A quantum dot of 21 unit cubes in three layers

Layer 1:
· · A · · ·
B C D E F G
H I J · · ·
· · · · · ·

Layer 2:
· · · · · ·
K L M · · ·
N O P · · ·
Q · · · · ·

Layer 3:
· · · · · ·
· · R · · ·
· S T · · ·
· · U · · ·

Layers are stacked along z, with x to the right and y up the page. Bound the lowest eigenvalue λ of the continuum −∇² in the union of A to U, with ψ = 0 on its surface. Is the seven-point finite-difference eigenvalue a bound here?

Bounds are rounded outwards (lower ones down, upper ones up). Gaps come from the printed bounds.

Enlarging the dot lowers λ, so the enclosing 6×4×3 box gives λ ≥ π²(1/36 + 1/16 + 1/9) ≥ 1.987. The ball of the same volume 21, with a radius just under 1.7115, lies lower too (Faber–Krahn), so λ ≥ π²/1.7115² ≥ 3.369. Along a wall-to-wall chord of length ℓ, the kinetic energy is at least π²/ℓ² per unit probability. Summed over the axis-parallel chords through a point, 1/ℓ² is 1/36 + 1/9 + 1/9 = 1/4 in D; 1/9 + 1/9 + 1/9 = 1/3 in J; 1/9 + 1/9 + 1/4 = 17/36 in I, K, M, N, O, P and T; 1/36 + 1/4 + 1/4 = 19/36 in B and C; 1/9 + 1/4 + 1/4 = 11/18 in H and L; 1/9 + 1/9 + 1 = 11/9 in R; and no less in A, E, F, G, Q, S and U. So λ ≥ π²/4 ≥ 2.467.

A plane section, which costs at least its own lowest level (certified separately), can replace two of the chords. Each cube then pays for its section and for the chord normal to it.

normal | sections and their lower bounds | a cheapest cube | λ ≥
x | ADJMPRTU 3.40; BHKNQ, CILOS 4.69; E, F, G 19.73 | D: 3.40 + π²/36 | 3.67
y | HIJNOPST 2.72; BCDEFGKLMR 3.40; A, Q, U 19.73 | J: 2.72 + π²/9 | 3.81
z | ABCDEFGHIJ 3.35; KLMNOPQ 3.47; RSTU 8.10 | D: 3.35 + π²/9 | 4.44

The inscribed 3×2×2 box BCDHIJKLMNOP gives λ ≤ 11π²/18 ≤ 6.032. A better trial state mixes the normalized ground states of four boxes, each extended by zero: u₁ on BCDHIJKLMNOP (3×2×2, level 6.032), u₂ on DJMPRT (1×2×3, level 13.44), u₃ on IJOPST (2×1×3, level 13.44) and u₄ on KNQ (1×3×1, level 20.84). Where they overlap, (∫uᵢuⱼ, ∫∇uᵢ·∇uⱼ) is (0.290, 1.36) for u₁u₂; (0.394, 1.84) for u₁u₃; (0.174, 0.812) for u₁u₄; (0.360, 2.18) for u₂u₃. These are rounded to the safe side, and ψ = 50u₁ + 3u₂ + 3u₃ + u₄ has ∫ψ² ≥ 2748.08 and ∫|∇ψ|² ≤ 16423.2, so λ ≤ 5.977.

Hersch's method gives each shared face its own number p, and adds p∫ψ² over that face to the energy on one side and −p∫ψ² on the other, which changes nothing in total. Each cube then separates into intervals with these Robin coefficients at their ends (∞ at walls), and λ is at least the lowest cube's level. The table gives each interval's two coefficients and its ground state, with rounded constants and coordinates measured within the cube, and adds up the exact levels, each rounded down.

cube | x ends: ground state | y | z | level ≥
A | (∞, ∞): sin(πx) | (−3.7, ∞): sinh(3.70(1−y)) | (∞, ∞): sin(πz) | 9.86 − 13.66 + 9.86 = 6.06
B | (∞, −0.7): sin(0.921x) | (−0.1, ∞): sin(1.50(1−y)) | (∞, 0): sin(πz/2) | 0.84 + 2.26 + 2.46 = 5.56
C | (0.7, 0.4): cos(0.995x − 0.61) | (0, ∞): cos(πy/2) | (∞, −0.2): sin(1.43z) | 0.99 + 2.46 + 2.05 = 5.50
D | (−0.4, 3.7): sin(0.916(1−x) + 0.24) | (0.2, 3.7): sin(1.36(1−y) + 0.35) | (∞, 0.2): sin(1.69z) | 0.83 + 1.85 + 2.85 = 5.53
E | (−3.7, 3.7): exp(−3.7x) | (∞, ∞): sin(πy) | (∞, ∞): sin(πz) | −13.69 + 9.86 + 9.86 = 6.03
F | (−3.7, 3.7): exp(−3.7x) | (∞, ∞): sin(πy) | (∞, ∞): sin(πz) | −13.69 + 9.86 + 9.86 = 6.03
G | (−3.7, ∞): sinh(3.70(1−x)) | (∞, ∞): sin(πy) | (∞, ∞): sin(πz) | −13.66 + 9.86 + 9.86 = 6.06
H | (∞, −0.6): sin(1.05x) | (∞, 0.1): sin(1.63y) | (∞, −0.3): sin(1.35z) | 1.10 + 2.66 + 1.82 = 5.58
I | (0.6, 0.4): cos(0.956x − 0.56) | (∞, 0): sin(πy/2) | (∞, −0.2): sin(1.43z) | 0.91 + 2.46 + 2.05 = 5.42
J | (−0.4, ∞): sin(1.26(1−x)) | (∞, −0.2): sin(1.43y) | (∞, −0.3): sin(1.35z) | 1.59 + 2.05 + 1.82 = 5.46
K | (∞, −0.7): sin(0.921x) | (−0.1, ∞): sin(1.50(1−y)) | (0, ∞): cos(πz/2) | 0.84 + 2.26 + 2.46 = 5.56
L | (0.7, 0.2): cos(0.889x − 0.67) | (−0.3, ∞): sin(1.35(1−y)) | (0.2, ∞): sin(1.69(1−z)) | 0.78 + 1.82 + 2.85 = 5.45
M | (−0.2, ∞): sin(1.43(1−x)) | (0, ∞): cos(πy/2) | (−0.2, 2.2): sin(0.955(1−z) + 0.41) | 2.05 + 2.46 + 0.91 = 5.42
N | (∞, −0.7): sin(0.921x) | (3.7, 0.1): sin(1.31y + 0.34) | (0.3, ∞): sin(1.74(1−z)) | 0.84 + 1.70 + 3.03 = 5.57
O | (0.7, 0.3): cos(0.945x − 0.64) | (∞, 0.3): sin(1.74y) | (0.2, 2.4): sin(1.25(1−z) + 0.48) | 0.89 + 3.03 + 1.56 = 5.48
P | (−0.3, ∞): sin(1.35(1−x)) | (∞, 0): sin(πy/2) | (0.3, 1.1): cos(1.07z − 0.27) | 1.82 + 2.46 + 1.14 = 5.42
Q | (∞, ∞): sin(πx) | (∞, −3.7): sinh(3.70y) | (∞, ∞): sin(πz) | 9.86 − 13.66 + 9.86 = 6.06
R | (∞, ∞): sin(πx) | (−0.9, ∞): sin(0.542(1−y)) | (−2.2, ∞): sinh(2.14(1−z)) | 9.86 + 0.29 − 4.58 = 5.57
S | (∞, −0.4): sin(1.26x) | (∞, ∞): sin(πy) | (−2.4, ∞): sinh(2.36(1−z)) | 1.59 + 9.86 − 5.56 = 5.89
T | (0.4, ∞): sin(1.79(1−x)) | (3.7, 0.9): sin(1.65y + 0.42) | (−1.1, ∞): sinh(0.553(1−z)) | 3.20 + 2.72 − 0.31 = 5.61
U | (∞, ∞): sin(πx) | (∞, −3.7): sinh(3.70y) | (∞, ∞): sin(πz) | 9.86 − 13.66 + 9.86 = 6.06

Hence λ ≥ 5.42, set by I, M and P, which beats the planes' 4.44. Subdividing tightens this. Each row below uses the optimal p on its grid for the lower bound, and Rayleigh–Ritz with piecewise triquadratic functions for the upper one. Graded parts grow as 1:3:5 from both ends.

parts per side | numbers p | functions | lower | upper | gap/upper | time
1 | 31 | 67 | 5.50 | 5.82 | 5.5% | 10 ms
2 equal | 376 | 887 | 5.58 | 5.75 | 3.0% | 70 ms
4 equal | 3520 | 8815 | 5.654 | 5.730 | 1.3% | 1.1 s
4 graded | 3520 | 8815 | 5.675 | 5.725 | 0.87% | 1.1 s
6 graded | 12456 | 31847 | 5.696 | 5.721 | 0.44% | 12 s

On a box, the seven-point Laplacian always underestimates λ. On this region it gives, in floating point:

spacing | inner points | eigenvalue | verdict
1/2 | 67 | 5.641 | too low
1/3 | 320 | 5.726 | too high
1/4 | 887 | 5.743 | too high
1/6 | 3467 | 5.745 | too high
1/8 | 8815 | 5.741 | too high

It errs on both sides, so it is no bound of either kind.